# Turning a rounded numerical certificate into a proof: one O–F σ bond and one lone pair of oxygen difluoride with its O–F3 bond stretched to 2.45 Å

Oxygen difluoride (F₂O, SMILES FOF, with its heavy atoms numbered from the left), with its O–F3 bond stretched from 1.37 to 2.45 Å. Bond lengths in Å: F1–O 1.37. We keep 4 electrons in 3 localized RHF/cc-pVDZ orbitals, and freeze the other 22. Filled in the mean field: 1 = σ(F1–O), 2 = p(O). Empty: 3 = σ*(F1–O).

H = Σ h_pq E_pq + ½ Σ (pq|rs) (E_pq E_rs − δ_qr E_ps), where E_pq = a†_p↑ a_q↑ + a†_p↓ a_q↓. It is defined by these rounded integrals, in units of 10 millihartree, with h_pq = h_qp and (pq|rs) = (qp|rs) = (rs|pq). Any others are zero.
h11 = −305, h22 = −268, h33 = −228, h13 = 29
(11|11) = 82, (11|22) = 58, (11|33) = 74, (22|22) = 84, (22|33) = 62, (33|33) = 73
(12|12) = 3, (13|13) = 24, (23|23) = 3
(11|13) = 6, (22|13) = −19
(12|23) = −3

Proved bounds are rounded outwards, and the gaps between them come from the printed numbers. Means, estimates and other approximate numbers below are rounded one at a time, so a list of them can miss its exact total in the last digit, and one that shows as zero may just be small.

Let E be the lowest energy of 4 electrons with total spin 0. A numerical solver can find a sum of squares that nearly equals H − L, but its output is inexact, so it proves nothing as it stands. The aim is to repair it while giving up as little of L as possible. We keep very few digits here, so that the cost of each step shows.

## A trial state

H is small enough to diagonalize numerically, so we use the ground state and its energy to choose a short trial state, allowing up to nine configurations and 30 determinants in all. For an upper bound, mix these configurations, where |220⟩ means a†_1↑ a†_1↓ a†_2↑ a†_2↓ acting on the vacuum, and so on:
φ1 = |220⟩
φ2 = |022⟩
φ3 = |202⟩
The determinant |220⟩ has the energy −2·305 − 2·268 + 82 + 84 + 4·58 − 2·3 = −754. By the Slater–Condon rules, the lower triangle of ⟨φi|H + 754|φj⟩ is
φ1: 0
φ2: 24, 161
φ3: 3, 3, 91
Take ψ = 50 φ1 − 7 φ2 − φ3. Then ⟨ψ|H + 754|ψ⟩ = −9078 and ⟨ψ|ψ⟩ = 2550, so E ≤ −754 − 9078/2550 ≤ −757.56.

## The solver's answer

Let e_pqrs = E_pq E_rs − δ_qr E_ps, n_p = E_pp and T_pq = E_pq + E_qp, with numbers in place of subscripts, as in e1123, let N count the electrons, and let S² be the square of their total spin. P_pp = a_p↓ a_p↑ and P_pq = a_q↓ a_p↑ + a_p↓ a_q↑ remove singlet pairs. R_pq = (√2 a_q↑ a_p↑, a_q↓ a_p↑ + a_q↑ a_p↓, √2 a_q↓ a_p↓) removes a triplet pair. S_pq = ½ a_p† σ a_q, with σ the Pauli matrices, is a spin vector. Products of vectors are summed over their components. We give the solver a small penalty, refined over three runs, that favours using fewer operators. The solver says that H − L ≈ Σ G_XY X†Y + Z, with L = −757.58, where
Z = (N − 4)(−151 + 32.9 n1 + 36.1 n2 + 34.1 n3 − 4.4 T13) − 3.2 S²
vanishes on the states in question. G should be positive semidefinite, which would make the first part a sum of squares. It has these blocks, shown by their lower triangles.

Block 1:
P11†: 17
P22†: 11.5, 7.7
P33†: 2.8, 1.9, 0.5
P13†: 0.3, 0.2, 0, 0

Block 2:
R13†: 21.4

Block 3:
n1: 0.1
E13: 2.7, 50.2
n2: −0.1, −2.3, 0.1
E31: 0.4, 7.3, −0.3, 1.1
n3: 0.1, 1.8, −0.1, 0.3, 0.1

Block 4:
E12: 0.2
E21: −0.8, 4.6
E23: −0.8, 4.4, 4.2
E32: 0, 0.1, 0.1, 0

Block 5:
S11: 3.9
S13: −11, 30.5
S22: −1.5, 4.3, 0.6
S31: 1.6, −4.4, −0.6, 0.6
S33: 1.3, −3.5, −0.5, 0.5, 0.4

Block 6:
S12: 0.8
S21: 4.5, 25.4
S23: 4, 22.3, 19.7
S32: −0.1, −0.7, −0.6, 0

## What is wrong with it

First, the identity isn't exact. To find the error ε = H − L − Z − Σ G X†Y, put everything in normal order, using
P_pr†P_qs = e_pqrs + e_psrq, halved for each P with two equal indices
R_pr†R_qs = e_pqrs − e_psrq
E_qp†E_rs = e_pqrs + δ_qr E_ps
S_qp†S_rs = ¾ δ_qr E_ps − ¼ e_pqrs − ½ e_psrq
The adjoints of P and R give the same two-electron terms, along with one-electron terms and constants from their commutators. An operator and its adjoint have the same mean in a real state, so we count them together. For example, here are a few coefficients in H, less those in Z and in each block that has them:
e1111: 41 − 35.3 − 8.5 − 0.1 + 2.925 = 0.025
e1113: 12 + 8.8 − 0.6 − 6.2 − 14.1 = −0.1
e1322: −38 + 8.8 + 5.2 + 1.85 + 22.2 = 0.05
e2332: 3 − 3.2 − 4.2 − 0.5 + 4.925 = 0.025
e3333: 36.5 − 36.5 − 0.25 − 0.1 + 0.3 = −0.05
Altogether,
ε = −0.02 + 0.075 E11 − 0.3 E13 + 0.05 E22 − 0.05 E33 + 0.025 e1111 − 0.1 e1113 − 0.05 e1122 − 0.15 e1212 + 0.05 e1221 − 0.05 e1232 + 0.05 e1322 − 0.025 e1331 + 0.1 e1333 + 0.025 e2332 − 0.05 e3333

Second, an optimal G has eigenvalues at zero, and rounding pushes some of them below it. The blocks' lowest eigenvalues, rounded down and checked exactly, are −0.056, 21.4, −0.06, −0.02, −0.1 and −0.037.

## The crudest repair

The mean of each E is at most 2 in size, and that of each e at most 4. Adding up the sizes of the coefficients gives ε ≥ −0.02 − 2·0.475 − 4·0.675 = −3.67. A block whose lowest eigenvalue is −η is at least −η Σ X†X, and each X†X is at most its largest eigenvalue:
block 1: Σ X†X ≤ 1 + 1 + 1 + 2 = 5
block 3: Σ X†X ≤ 4 + 2 + 4 + 2 + 4 = 16
block 4: Σ X†X ≤ 2 + 2 + 2 + 2 = 8
block 5: Σ X†X ≤ 0.75 + 1.5 + 0.75 + 1.5 + 0.75 = 5.25
block 6: Σ X†X ≤ 1.5 + 1.5 + 1.5 + 1.5 = 6
So E ≥ −757.58 − 3.67 − 5·0.056 − 16·0.06 − 8·0.02 − 5.25·0.1 − 6·0.037 = −763.397.

## Using the number of pairs

That allows every term of ε to be as bad as the limits of 2 and 4 permit, all at once, although its mean in ψ is only about −0.02. A better way is to treat ε like a Hamiltonian. For a fixed number of particles it is a constant plus a sum over pairs, with its one-particle part shared among each particle's partners. So it is at least that constant, plus the number of singlet pairs times the lowest singlet eigenvalue of that two-particle matrix, and the same for triplets. Here the electrons form 3 singlet and 3 triplet pairs, and the 2 holes 1 and 0. With the eigenvalues rounded down,
by electrons, ε ≥ −0.02 − 3·0.181 − 3·0.072 = −0.779
by holes, ε ≥ −0.22 − 0.084 = −0.304

The same method applies to the sum of the terms −η Σ X†X, whose mean in ψ is about −0.90. By electrons, it is at least −0.28 − 3·0.22 − 3·0.069 = −1.147. By holes, it is at least −0.72 − 0.238 = −0.958. So E ≥ −757.58 − 0.304 − 0.958 = −758.842.

## Letting the pair blocks absorb the errors

An error only matters in the directions where G is nearly zero. Elsewhere G can absorb it for nothing. The blocks of P and R are themselves a two-particle matrix for electrons, and those of their adjoints are one for holes. So add ε, and the terms −η Σ X†X of all the other blocks, to one of these before taking its lowest eigenvalues.
With blocks 1 and 2, by holes, the sum is at least −0.94 − 0.111 = −1.051.
So E ≥ −757.58 − 1.051 = −758.631.

## Raising only the cheap diagonal entries

Adding η to every diagonal entry of a block costs η times the mean of Σ X†X. It may be cheaper to raise only the entries that its negative directions need, and among those to prefer an X†X with a small mean in ψ.
In block 3 the means are about 3.92, 0.04, 4.00, 1.96 and 0.08. Adding 0.07 for n1, 0.06 for n2, 0.02 for E31 and 0.17 for n3 makes it positive.
In block 4 the means are about 0.04, 0.00, 0.00 and 1.96. Adding 0.03 for E12, 0.07 for E23 and 0.01 for E32 makes it positive.
In block 5 the means are about 0.00, 0.03, 0.00, 1.47 and 0.00. Adding 0.15 for S11, 0.08 for S22, 0.05 for S31 and 0.05 for S33 makes it positive.
In block 6 the means are about 0.03, 0.00, 0.00 and 1.47. Adding 0.08 for S12 and 0.03 for S32 makes it positive.
With these in place of the terms in η, the sum by holes is at least −1.42 + 0.18 = −1.24. So E ≥ −757.58 − 1.24 = −758.82.

## Writing out the squares instead

Another way to make a block positive is to write it as explicit squares. Complete the square on its largest diagonal entry, round the coefficients, and repeat until only rounding errors are left. Squares are positive however they are rounded, and what is left of the block joins ε.
block 3: 50.2|E13 + 0.05 n1 − 0.05 n2 + 0.15 E31 + 0.04 n3|²
block 4: 4.6|E21 − 0.17 E12 + 0.96 E23 + 0.02 E32|²
block 5: 30.5|S13 − 0.36 S11 + 0.14 S22 − 0.14 S31 − 0.11 S33|²
block 6: 25.4|S21 + 0.18 S12 + 0.88 S23 − 0.03 S32|²
With no terms in η, the sum by holes is then at least −0.14128 − 1.127 = −1.26828. So E ≥ −757.58 − 1.26828 = −758.84828.

## What each repair costs

| repair | loss from L, in millihartree |
| --- | --- |
| adding up the sizes | 58.2 |
| counting pairs | 12.6 |
| absorbing the errors | 10.5 |
| raising only the cheap entries | 12.4 |
| writing out the squares | 12.7 |

## Result

So, rounding outwards, −758.64 ≤ E ≤ −757.56 is proved for this Hamiltonian. The window is 1.08 wide (about 11 millihartree). Diagonalizing in floating point gives E ≈ −757.58, which isn't part of the proof.

# The same method for the π electrons of nitrosamine

Nitrosamine (H₂N₂O, SMILES NN=O, with its heavy atoms numbered from the left). Bond lengths in Å: N1–N2 1.31; N2–O 1.22. We keep 4 electrons in 3 atom-centred combinations of RHF/6-31G* orbitals, and freeze the other 20. They are 1 = p(N1), 2 = p(N2), 3 = p(O).

H = Σ h_pq E_pq + ½ Σ (pq|rs) (E_pq E_rs − δ_qr E_ps), where E_pq = a†_p↑ a_q↑ + a†_p↓ a_q↓. It is defined by these rounded integrals, in units of 10 millihartree, with h_pq = h_qp and (pq|rs) = (qp|rs) = (rs|pq). Any others are zero.
h11 = −162, h22 = −161, h33 = −160, h12 = −13, h23 = −15
(11|11) = 68, (11|22) = 35, (11|33) = 24, (22|22) = 76, (22|33) = 39, (33|33) = 80
(23|23) = 1
(11|13) = 1, (22|12) = −1, (22|23) = −1, (33|12) = −1, (33|13) = 1, (33|23) = −1

Let E be the lowest energy of 4 electrons with total spin 0.

## A trial state

H is small enough to diagonalize numerically, so we use the ground state and its energy to choose a short trial state, allowing up to nine configurations and 30 determinants in all. For an upper bound, mix these configurations, where |2↑↓⟩ means a†_1↑ a†_1↓ a†_2↑ a†_3↓ acting on the vacuum, and so on:
φ1 = |2↑↓⟩ − |2↓↑⟩
φ2 = |202⟩
φ3 = |↑↓2⟩ − |↓↑2⟩
φ4 = |↑2↓⟩ − |↓2↑⟩
φ5 = |220⟩
φ6 = |022⟩
The determinant |2↑↓⟩ has the energy −2·162 − 161 − 160 + 68 + 2·35 + 2·24 + 39 = −420. By the Slater–Condon rules, the lower triangle of ⟨φi|H + 420|φj⟩ is
φ1: 2
φ2: −32, 20
φ3: −4, −30, 34
φ4: 30, 0, 34, 46
φ5: −32, 1, 0, 2, 58
φ6: 0, 0, −32, 2, 0, 88
Take ψ = 50 φ1 + 50 φ2 + 30 φ3 − 24 φ4 + 18 φ5 + 9 φ6. Then ⟨ψ|H + 420|ψ⟩ = −320616 and ⟨ψ|ψ⟩ = 10857, so E ≤ −420 − 320616/10857 ≤ −449.53.

## The solver's answer

The solver says that H − L ≈ Σ G_XY X†Y + Z, with L = −449.54, where
Z = (N − 4)(−96.6 + 8.1 n1 + 31.9 n2 + 32.7 n3 − 0.7 T12 + 8.1 T13 − 1.2 T23)
vanishes on the states in question. G should be positive semidefinite, which would make the first part a sum of squares. It has these blocks, shown by their lower triangles.

Block 1:
P11†: 51.1
P22†: 0.8, 0
P33†: 19.5, 0.3, 7.6
P12†: 0.3, 0, 0.1, 0
P13†: −9.9, −0.2, −3.8, −0.1, 1.9
P23†: 3.4, 0.1, 1.3, 0, −0.7, 0.2

Block 2:
n1: 0.4
E12: −0.3, 0.3
E13: 1.6, −1.2, 6.4
E21: 0.3, −0.4, 0.6, 1.1
n2: −1.2, 1.3, −3.8, −2.5, 6.7
E23: 1.1, −1, 4, 1.1, −3.9, 3
E31: 0.2, −0.4, 0.2, 1.3, −2.8, 1.1, 1.5
E32: −1, 1.2, −3.1, −2.3, 6, −3.4, −2.6, 5.4
n3: 0.8, −1, 2.2, 2.3, −5.6, 2.9, 2.6, −5.1, 4.9

Block 3:
S11: 0.2
S12: −0.4, 3.7
S13: −0.3, −6.1, 30.4
S21: −0.2, 0, 5.1, 1.3
S22: 0.2, −1.5, 3.7, 0.3, 0.8
S23: −0.2, −1.7, 14.7, 3, 1.6, 8
S31: −1, −0.3, 13.3, 3.1, 0.4, 6.9, 10.5
S32: 1.7, −2, −9.4, −3, 1.1, −4.9, −13.2, 20.8
S33: −0.3, −0.6, 6.5, 1.4, 0.4, 3.3, 4.3, −4.8, 1.8

## What is wrong with it

First, the identity isn't exact.
For example, here are a few coefficients in H, less those in Z and in each block that has them:
e1113: 2 − 16.2 + 19.8 − 3.6 − 1.95 = 0.05
e1233: −2 + 1.4 + 1.4 − 2.6 + 1.9 = 0.1
e2223: −2 + 2.4 − 0.2 − 4.2 + 4.05 = 0.05
e2333: −2 + 2.4 − 2.6 + 4.4 − 2.25 = −0.05
e3333: 40 − 32.7 − 3.8 − 4.9 + 1.35 = −0.05
Altogether,
ε = 0.24 − 0.1 E11 − 0.25 E12 + 0.1 E13 + 0.125 E22 − 0.25 E23 − 0.05 E33 + 0.1 e1111 − 0.1 e1112 + 0.05 e1113 + 0.15 e1123 + 0.05 e1221 − 0.05 e1232 + 0.1 e1233 + 0.05 e1313 + 0.05 e1322 + 0.05 e1323 + 0.125 e1331 + 0.15 e1332 + 0.05 e2223 + 0.15 e2323 − 0.05 e2333 − 0.05 e3333

Second, an optimal G has eigenvalues at zero, and rounding pushes some of them below it. The blocks' lowest eigenvalues, rounded down and checked exactly, are −0.089, −0.131 and −0.071.

## The crudest repair

Adding up the sizes of the coefficients gives ε ≥ 0.24 − 2·0.875 − 4·1.325 = −6.81. A block whose lowest eigenvalue is −η is at least −η Σ X†X, and each X†X is at most its largest eigenvalue:
block 1: Σ X†X ≤ 1 + 1 + 1 + 2 + 2 + 2 = 9
block 2: Σ X†X ≤ 4 + 2 + 2 + 2 + 4 + 2 + 2 + 2 + 4 = 24
block 3: Σ X†X ≤ 0.75 + 1.5 + 1.5 + 1.5 + 0.75 + 1.5 + 1.5 + 1.5 + 0.75 = 11.25
So E ≥ −449.54 − 6.81 − 9·0.089 − 24·0.131 − 11.25·0.071 = −461.09375.

## Using the number of pairs

That allows every term of ε to be as bad as the limits of 2 and 4 permit, all at once, although its mean in ψ is only about −0.21. A better way is to treat ε like a Hamiltonian. Here the electrons form 3 singlet and 3 triplet pairs, and the 2 holes 1 and 0. With the eigenvalues rounded down,
by electrons, ε ≥ 0.24 − 3·0.265 − 3·0.198 = −1.149
by holes, ε ≥ −0.06 − 0.329 = −0.389

The same method applies to the sum of the terms −η Σ X†X, whose mean in ψ is about −1.94. By electrons, it is at least −0.801 − 3·0.524 + 3·0.107 = −2.052. By holes, it is at least −1.572 − 0.391 = −1.963. So E ≥ −449.54 − 0.389 − 1.963 = −451.892.

## Letting the pair blocks absorb the errors

The blocks of P and R are themselves a two-particle matrix for electrons, and those of their adjoints are one for holes. So add ε, and the terms −η Σ X†X of all the other blocks, to one of these before taking its lowest eigenvalues.
With block 1, by holes, the sum is at least −1.632 − 0.579 = −2.211.
So E ≥ −449.54 − 2.211 = −451.751.

## Raising only the cheap diagonal entries

In block 2 the means are about 3.15, 0.45, 0.39, 1.25, 1.20, 1.55, 0.73, 1.09 and 2.18. Adding 0.05 for n1, 0.18 for E12, 0.08 for E21, 0.02 for n2, 0.18 for E23, 0.27 for E31, 0.02 for E32 and 0.09 for n3 makes it positive.
In block 3 the means are about 0.20, 0.09, 0.14, 0.69, 0.47, 0.47, 0.39, 0.12 and 0.42. Adding 0.02 for S11, 0.07 for S12, 0.03 for S21, 0.04 for S22, 0.03 for S23, 0.11 for S31 and 0.09 for S33 makes it positive.
With these in place of the terms in η, the sum by holes is at least −0.7 − 0.908 = −1.608. So E ≥ −449.54 − 1.608 = −451.148.

## Writing out the squares instead

block 2: 6.7|n2 − 0.18 n1 + 0.19 E12 − 0.57 E13 − 0.37 E21 − 0.58 E23 − 0.42 E31 + 0.9 E32 − 0.84 n3|² + 4.22|E13 + 0.22 n1 − 0.11 E12 − 0.19 E21 + 0.42 E23 − 0.33 E31 + 0.08 E32 − 0.24 n3|²
block 3: 30.4|S13 − 0.01 S11 − 0.2 S12 + 0.17 S21 + 0.12 S22 + 0.48 S23 + 0.44 S31 − 0.31 S32 + 0.21 S33|² + 17.9|S32 + 0.09 S11 − 0.22 S12 − 0.08 S21 + 0.12 S22 − 0.02 S23 − 0.51 S31 − 0.16 S33|² + 1.62|S12 − 0.07 S11 + 0.44 S21 − 0.18 S22 + 0.7 S23 + 0.23 S31 + 0.03 S33|² + 0.19|S23 + 0.3 S11 − 0.04 S21 + 0.49 S22 + 0.19 S31 + 0.74 S33|²
With no terms in η, the sum by holes is then at least −0.077472 − 0.796 = −0.873472. So E ≥ −449.54 − 0.873472 = −450.413472.

## What each repair costs

| repair | loss from L, in millihartree |
| --- | --- |
| adding up the sizes | 116 |
| counting pairs | 23.5 |
| absorbing the errors | 22.1 |
| raising only the cheap entries | 16.1 |
| writing out the squares | 8.73 |

## Result

So, rounding outwards, −450.42 ≤ E ≤ −449.53 is proved for this Hamiltonian. The window is 0.89 wide (about 8.9 millihartree). Diagonalizing in floating point gives E ≈ −449.54, which isn't part of the proof.

# The same method for the π electrons of nitrosamine with its N1–N2 bond stretched to 1.50 Å

Nitrosamine (H₂N₂O, SMILES NN=O, with its heavy atoms numbered from the left), with its N1–N2 bond stretched from 1.31 to 1.50 Å. Bond lengths in Å: N2–O 1.22. We keep 4 electrons in 3 atom-centred combinations of RHF/6-31G* orbitals, and freeze the other 20. They are 1 = p(N1), 2 = p(N2), 3 = p(O).

H = Σ h_pq E_pq + ½ Σ (pq|rs) (E_pq E_rs − δ_qr E_ps), where E_pq = a†_p↑ a_q↑ + a†_p↓ a_q↓. It is defined by these rounded integrals, in units of 10 millihartree, with h_pq = h_qp and (pq|rs) = (qp|rs) = (rs|pq). Any others are zero.
h11 = −156, h22 = −155, h33 = −157, h12 = −8, h23 = −15
(11|11) = 66, (11|22) = 32, (11|33) = 22, (22|22) = 75, (22|33) = 39, (33|33) = 81
(23|23) = 1
(11|13) = 1, (22|12) = −1, (22|23) = −1, (33|12) = −1, (33|23) = −1

Let E be the lowest energy of 4 electrons with total spin 0.

## A trial state

H is small enough to diagonalize numerically, so we use the ground state and its energy to choose a short trial state, allowing up to nine configurations and 30 determinants in all. For an upper bound, mix these configurations, where |2↑↓⟩ means a†_1↑ a†_1↓ a†_2↑ a†_3↓ acting on the vacuum, and so on:
φ1 = |2↑↓⟩ − |2↓↑⟩
φ2 = |202⟩
φ3 = |220⟩
φ4 = |↑2↓⟩ − |↓2↑⟩
φ5 = |↑↓2⟩ − |↓↑2⟩
φ6 = |022⟩
The determinant |2↑↓⟩ has the energy −2·156 − 155 − 157 + 66 + 2·32 + 2·22 + 39 = −411. By the Slater–Condon rules, the lower triangle of ⟨φi|H + 411|φj⟩ is
φ1: 2
φ2: −32, 20
φ3: −32, 1, 58
φ4: 20, 0, 2, 52
φ5: −2, −20, 0, 34, 40
φ6: 0, 0, 0, 0, −22, 97
Take ψ = 50 φ1 + 45 φ2 + 20 φ3 − 17 φ4 + 19 φ5 + 3 φ6. Then ⟨ψ|H + 411|ψ⟩ = −204991 and ⟨ψ|ψ⟩ = 8734, so E ≤ −411 − 204991/8734 ≤ −434.47.

## The solver's answer

The solver says that H − L ≈ Σ G_XY X†Y + Z, with L = −434.48, where
Z = (N − 4)(−89.7 + 1.7 n1 + 31.1 n2 + 34.6 n3 + 3 T13 − 0.9 T23) − 0.3 S²
vanishes on the states in question. G should be positive semidefinite, which would make the first part a sum of squares. It has these blocks, shown by their lower triangles.

Block 1:
P11†: 62.2
P22†: 0.4, 0
P33†: 8.1, 0, 1.1
P12†: −0.2, 0, 0, 0
P13†: −2.2, 0, −0.3, 0, 0.1
P23†: 3.3, 0, 0.4, 0, −0.1, 0.2

Block 2:
R12†: 0.3
R13†: 0.5, 0.9
R23†: −0.5, −0.9, 0.8

Block 3:
n1: 0.1
E12: 0, 0
E13: 0.7, 0.1, 7.4
E21: 0, −0.1, −0.1, 0.7
n2: −0.1, 0.3, −1.9, −2.1, 7
E23: 0.3, −0.1, 3, 0.8, −3.3, 2.2
E31: 0, −0.1, −0.2, 0.8, −2.4, 0.9, 0.9
E32: −0.1, 0.3, −1.8, −1.9, 6.4, −3, −2.1, 5.8
n3: 0.1, −0.3, 1.3, 2.1, −7, 3.1, 2.5, −6.4, 7.1

Block 4:
S11: 0.1
S12: −0.3, 1.1
S13: 1, −2.3, 27.7
S21: 0, 0.1, 2.9, 0.4
S22: 0.3, −1.1, 3.3, 0, 1.1
S23: 0.3, −0.4, 11.5, 1.4, 0.9, 5.2
S31: −0.2, 1.2, 5.1, 1.2, −0.8, 3.1, 3.7
S32: 1, −4.2, −4.4, −2.3, 3.4, −4.7, −8.7, 22.9
S33: −0.1, 0.7, 5.6, 1, −0.4, 3.1, 3.1, −6.6, 2.6

## What is wrong with it

First, the identity isn't exact.
For example, here are a few coefficients in H, less those in Z and in each block that has them:
e1113: 2 − 6 + 4.4 − 1.4 + 1.2 = 0.2
e1122: 32 − 32.95 − 0.3 + 0.2 + 0.9 = −0.15
e1331: −0.3 − 0.1 + 0.9 − 8.3 + 7.75 = −0.05
e2332: 1 − 0.3 − 0.2 + 0.8 − 8 + 6.625 = −0.075
e3333: 40.5 − 34.825 − 0.55 − 7.1 + 1.95 = −0.025
Altogether,
ε = −0.22 + 0.075 E11 − 0.1 E12 − 0.25 E13 + 0.1 E22 − 0.4 E23 − 0.1 E33 − 0.05 e1111 − 0.05 e1112 + 0.2 e1113 − 0.15 e1122 − 0.05 e1123 − 0.05 e1212 − 0.05 e1213 − 0.025 e1221 − 0.05 e1222 − 0.1 e1223 − 0.05 e1231 − 0.05 e1232 + 0.05 e1233 − 0.05 e1313 + 0.05 e1322 − 0.15 e1323 − 0.05 e1331 − 0.3 e1332 + 0.05 e1333 + 0.05 e2223 − 0.05 e2323 − 0.075 e2332 + 0.35 e2333 − 0.025 e3333

Second, an optimal G has eigenvalues at zero, and rounding pushes some of them below it. The blocks' lowest eigenvalues, rounded down and checked exactly, are −0.06, −0.057, −0.106 and −0.139.

## The crudest repair

Adding up the sizes of the coefficients gives ε ≥ −0.22 − 2·1.025 − 4·2.125 = −10.77. A block whose lowest eigenvalue is −η is at least −η Σ X†X, and each X†X is at most its largest eigenvalue:
block 1: Σ X†X ≤ 1 + 1 + 1 + 2 + 2 + 2 = 9
block 2: Σ X†X ≤ 6 + 6 + 6 = 18
block 3: Σ X†X ≤ 4 + 2 + 2 + 2 + 4 + 2 + 2 + 2 + 4 = 24
block 4: Σ X†X ≤ 0.75 + 1.5 + 1.5 + 1.5 + 0.75 + 1.5 + 1.5 + 1.5 + 0.75 = 11.25
So E ≥ −434.48 − 10.77 − 9·0.06 − 18·0.057 − 24·0.106 − 11.25·0.139 = −450.92375.

## Using the number of pairs

That allows every term of ε to be as bad as the limits of 2 and 4 permit, all at once, although its mean in ψ is only about −0.49. A better way is to treat ε like a Hamiltonian. Here the electrons form 3 singlet and 3 triplet pairs, and the 2 holes 1 and 0. With the eigenvalues rounded down,
by electrons, ε ≥ −0.22 − 3·0.323 − 3·0.12 = −1.549
by holes, ε ≥ −0.52 − 0.287 = −0.807

The same method applies to the sum of the terms −η Σ X†X, whose mean in ψ is about −1.79. By electrons, it is at least −1.566 − 3·0.196 + 3·0.095 = −1.869. By holes, it is at least −1.272 − 0.537 = −1.809. So E ≥ −434.48 − 0.807 − 1.809 = −437.096.

## Letting the pair blocks absorb the errors

The blocks of P and R are themselves a two-particle matrix for electrons, and those of their adjoints are one for holes. So add ε, and the terms −η Σ X†X of all the other blocks, to one of these before taking its lowest eigenvalues.
With blocks 1 and 2, by holes, the sum is at least −1.792 − 0.613 = −2.405.
So E ≥ −434.48 − 2.405 = −436.885.

## Raising only the cheap diagonal entries

In block 3 the means are about 3.55, 0.23, 0.22, 1.20, 1.11, 1.69, 0.80, 1.30 and 1.90. Adding 0.05 for n1, 0.1 for E12, 0.09 for E21, 0.05 for n2, 0.04 for E23, 0.12 for E31, 0.12 for E32 and 0.09 for n3 makes it positive.
In block 4 the means are about 0.11, 0.05, 0.06, 0.78, 0.49, 0.41, 0.50, 0.12 and 0.48. Adding 0.14 for S11, 0.13 for S12, 0.13 for S21, 0.11 for S22, 0.05 for S23, 0.14 for S31 and 0.2 for S33 makes it positive.
With these in place of the terms in η, the sum by holes is at least −1.28 − 0.651 = −1.931. So E ≥ −434.48 − 1.931 = −436.411.

## Writing out the squares instead

block 3: 7.4|E13 + 0.09 n1 + 0.01 E12 − 0.01 E21 − 0.26 n2 + 0.41 E23 − 0.03 E31 − 0.24 E32 + 0.18 n3|² + 6.86|n3 − 0.05 E12 + 0.31 E21 − 0.97 n2 + 0.37 E23 + 0.37 E31 − 0.89 E32|²
block 4: 27.7|S13 + 0.04 S11 − 0.08 S12 + 0.1 S21 + 0.12 S22 + 0.42 S23 + 0.18 S31 − 0.16 S32 + 0.2 S33|² + 22.2|S32 + 0.05 S11 − 0.21 S12 − 0.08 S21 + 0.18 S22 − 0.13 S23 − 0.36 S31 − 0.26 S33|²
With no terms in η, the sum by holes is then at least 0.252344 − 0.911 = −0.658656. So E ≥ −434.48 − 0.658656 = −435.138656.

## What each repair costs

| repair | loss from L, in millihartree |
| --- | --- |
| adding up the sizes | 164 |
| counting pairs | 26.2 |
| absorbing the errors | 24.0 |
| raising only the cheap entries | 19.3 |
| writing out the squares | 6.59 |

## Result

So, rounding outwards, −435.14 ≤ E ≤ −434.47 is proved for this Hamiltonian. The window is 0.67 wide (about 6.7 millihartree). Diagonalizing in floating point gives E ≈ −434.48, which isn't part of the proof.

# The same method for the π electrons of nitrosamine with its N1–N2 bond stretched to 2.50 Å

Nitrosamine (H₂N₂O, SMILES NN=O, with its heavy atoms numbered from the left), with its N1–N2 bond stretched from 1.31 to 2.50 Å. Bond lengths in Å: N2–O 1.22. We keep 4 electrons in 3 atom-centred combinations of RHF/6-31G* orbitals, and freeze the other 20. They are 1 = p(N1), 2 = p(N2), 3 = p(O).

H = Σ h_pq E_pq + ½ Σ (pq|rs) (E_pq E_rs − δ_qr E_ps), where E_pq = a†_p↑ a_q↑ + a†_p↓ a_q↓. It is defined by these rounded integrals, in units of 10 millihartree, with h_pq = h_qp and (pq|rs) = (qp|rs) = (rs|pq). Any others are zero.
h11 = −133, h22 = −138, h33 = −155, h12 = −1, h23 = −16
(11|11) = 64, (11|22) = 20, (11|33) = 16, (22|22) = 75, (22|33) = 39, (33|33) = 82
(23|23) = 1
(22|12) = −1, (22|23) = −1, (33|23) = −1

Let E be the lowest energy of 4 electrons with total spin 0.

## A trial state

H is small enough to diagonalize numerically, so we use the ground state and its energy to choose a short trial state, allowing up to nine configurations and 30 determinants in all. For an upper bound, mix these configurations, where |2↑↓⟩ means a†_1↑ a†_1↓ a†_2↑ a†_3↓ acting on the vacuum, and so on:
φ1 = |2↑↓⟩ − |2↓↑⟩
φ2 = |202⟩
φ3 = |220⟩
φ4 = |↑2↓⟩ − |↓2↑⟩
φ5 = |↑↓2⟩ − |↓↑2⟩
The determinant |2↑↓⟩ has the energy −2·133 − 138 − 155 + 64 + 2·20 + 2·16 + 39 = −384. By the Slater–Condon rules, the lower triangle of ⟨φi|H + 384|φj⟩ is
φ1: 2
φ2: −34, 18
φ3: −34, 1, 61
φ4: 4, 0, 0, 56
φ5: 0, −2, 0, 36, 28
Take ψ = 20 φ1 + 17 φ2 + 8 φ3 − φ4 + φ5. Then ⟨ψ|H + 384|ψ⟩ = −24038 and ⟨ψ|ψ⟩ = 1157, so E ≤ −384 − 24038/1157 ≤ −404.77.

## The solver's answer

The solver says that H − L ≈ Σ G_XY X†Y + Z, with L = −404.79, where
Z = (N − 4)(−72.6 + 9.8 n1 + 17.4 n2 + 17.2 n3 + 0.4 T12 − 1.1 T13 − 0.4 T23) + 0.2 S²
vanishes on the states in question. G should be positive semidefinite, which would make the first part a sum of squares. It has these blocks, shown by their lower triangles.

Block 1:
P11: 0
P22: 0.1, 17.5
P33: 0, 3.6, 0.8
P12: 0, −1.1, −0.2, 0.1
P13: 0, 0.3, 0.1, 0, 0
P23: 0, −5.1, −1.1, 0.3, −0.1, 1.5

Block 2:
P11†: 35.6
P22†: 0, 0.7
P33†: 0, 3.4, 16.9
P12†: −0.5, −0.1, −0.3, 0
P13†: 1.5, 0.1, 0.5, 0, 0.1
P23†: 0.1, 1, 4.9, −0.1, 0.2, 1.4

Block 3:
R12†: 0
R13†: 0, 0
R23†: −0.6, −0.5, 9.6

Block 4:
n1: 4.6
E12: −0.4, 0.1
E13: −0.3, 0.1, 0.1
E21: 0.5, −0.1, −0.1, 0.1
n2: −3.6, 0.6, 0.6, −0.9, 11.2
E23: −0.4, −0.1, −0.1, 0.2, −3, 1.4
E31: −0.1, 0, 0, 0, −0.4, 0.2, 0
E32: 0.9, 0.2, 0.3, −0.3, 6.6, −3, −0.4, 6.5
n3: −5.5, 0.1, −0.1, −0.1, −4, 3.9, 0.6, −8.3, 15.1

## What is wrong with it

First, the identity isn't exact.
For example, here are a few coefficients in H, less those in Z and in each block that has them:
e1221: 0.2 − 0.1 − 0.2 = −0.1
e1222: −2 − 0.8 + 2.2 + 0.2 + 0.6 = 0.2
e1322: 2.2 − 0.6 + 0.2 − 1.2 − 0.4 = 0.2
e2222: 37.5 − 17.25 − 8.75 − 0.35 − 11.2 = −0.05
e2223: −2 + 0.8 + 10.2 − 2 − 7.2 = −0.2
Altogether,
ε = 0.59 − 0.15 E11 − 0.2 E13 − 0.25 E22 − 0.2 E23 − 0.35 E33 − 0.05 e1111 − 0.2 e1123 + 0.1 e1212 − 0.1 e1221 + 0.2 e1222 − 0.2 e1231 + 0.2 e1322 − 0.2 e1332 − 0.05 e2222 − 0.2 e2223

Second, an optimal G has eigenvalues at zero, and rounding pushes some of them below it. The blocks' lowest eigenvalues, rounded down and checked exactly, are −0.033, −0.067, −0.064 and −0.096.

## The crudest repair

Adding up the sizes of the coefficients gives ε ≥ 0.59 − 2·1.15 − 4·1.5 = −7.71. A block whose lowest eigenvalue is −η is at least −η Σ X†X, and each X†X is at most its largest eigenvalue:
block 1: Σ X†X ≤ 1 + 1 + 1 + 2 + 2 + 2 = 9
block 2: Σ X†X ≤ 1 + 1 + 1 + 2 + 2 + 2 = 9
block 3: Σ X†X ≤ 6 + 6 + 6 = 18
block 4: Σ X†X ≤ 4 + 2 + 2 + 2 + 4 + 2 + 2 + 2 + 4 = 24
So E ≥ −404.79 − 7.71 − 9·0.033 − 9·0.067 − 18·0.064 − 24·0.096 = −416.856.

## Using the number of pairs

That allows every term of ε to be as bad as the limits of 2 and 4 permit, all at once, although its mean in ψ is only about −0.73. A better way is to treat ε like a Hamiltonian. Here the electrons form 3 singlet and 3 triplet pairs, and the 2 holes 1 and 0. With the eigenvalues rounded down,
by electrons, ε ≥ 0.59 − 3·0.545 − 3·0.289 = −1.912
by holes, ε ≥ −0.91 − 0.045 = −0.955

The same method applies to the sum of the terms −η Σ X†X, whose mean in ψ is about −1.42. By electrons, it is at least −1.755 − 3·0.194 + 3·0.262 = −1.551. By holes, it is at least −1.449 − 0.002 = −1.451. So E ≥ −404.79 − 0.955 − 1.451 = −407.196.

## Letting the pair blocks absorb the errors

The blocks of P and R are themselves a two-particle matrix for electrons, and those of their adjoints are one for holes. So add ε, and the terms −η Σ X†X of all the other blocks, to one of these before taking its lowest eigenvalues.
With block 1, by electrons, the sum is at least −1.165 − 3·0.532 − 3·0.027 = −2.842.
With blocks 2 and 3, by holes, the sum is at least −2.359 + 0.119 = −2.24.
So E ≥ −404.79 − 2.24 = −407.03.
We try the remaining repairs only by holes.

## Raising only the cheap diagonal entries

In block 1 the means are about 1.00, 0.06, 0.25, 0.81, 1.20 and 1.39. Adding 0.03 for P11, 0.04 for P33, 0.01 for P12, 0.04 for P13 and 0.05 for P23 makes it positive.
In block 4 the means are about 3.99, 0.01, 0.01, 1.19, 0.92, 1.88, 0.81, 1.50 and 1.70. Adding 0.11 for E12, 0.29 for E13, 0.13 for E21, 0.17 for n2, 0.1 for E23, 0.09 for E31 and 0.06 for E32 makes it positive.
With these in place of the terms in η, the sum by holes is at least −1.86 − 0.355 = −2.215. So E ≥ −404.79 − 2.215 = −407.005.

## Writing out the squares instead

block 1: 17.5|P22 + 0.01 P11 + 0.21 P33 − 0.06 P12 + 0.02 P13 − 0.29 P23|²
block 4: 15.1|n3 − 0.36 n1 + 0.01 E12 − 0.01 E13 − 0.01 E21 − 0.26 n2 + 0.26 E23 + 0.04 E31 − 0.55 E32|² + 10.2|n2 − 0.49 n1 + 0.06 E12 + 0.06 E13 − 0.09 E21 − 0.19 E23 − 0.02 E31 + 0.44 E32|² + 0.19|n1 − 0.24 E12 − 0.28 E13 − 0.02 E21 + 0.33 E23 + 0.09 E31 + 0.56 E32|²
With no terms in η, the sum by holes is then at least −2.06084 + 0.45 = −1.61084. So E ≥ −404.79 − 1.61084 = −406.40084.

## What each repair costs

| repair | loss from L, in millihartree |
| --- | --- |
| adding up the sizes | 121 |
| counting pairs | 24.1 |
| absorbing the errors | 22.4 |
| raising only the cheap entries | 22.1 |
| writing out the squares | 16.1 |

## Result

So, rounding outwards, −406.41 ≤ E ≤ −404.77 is proved for this Hamiltonian. The window is 1.64 wide (about 16 millihartree). Diagonalizing in floating point gives E ≈ −404.79, which isn't part of the proof.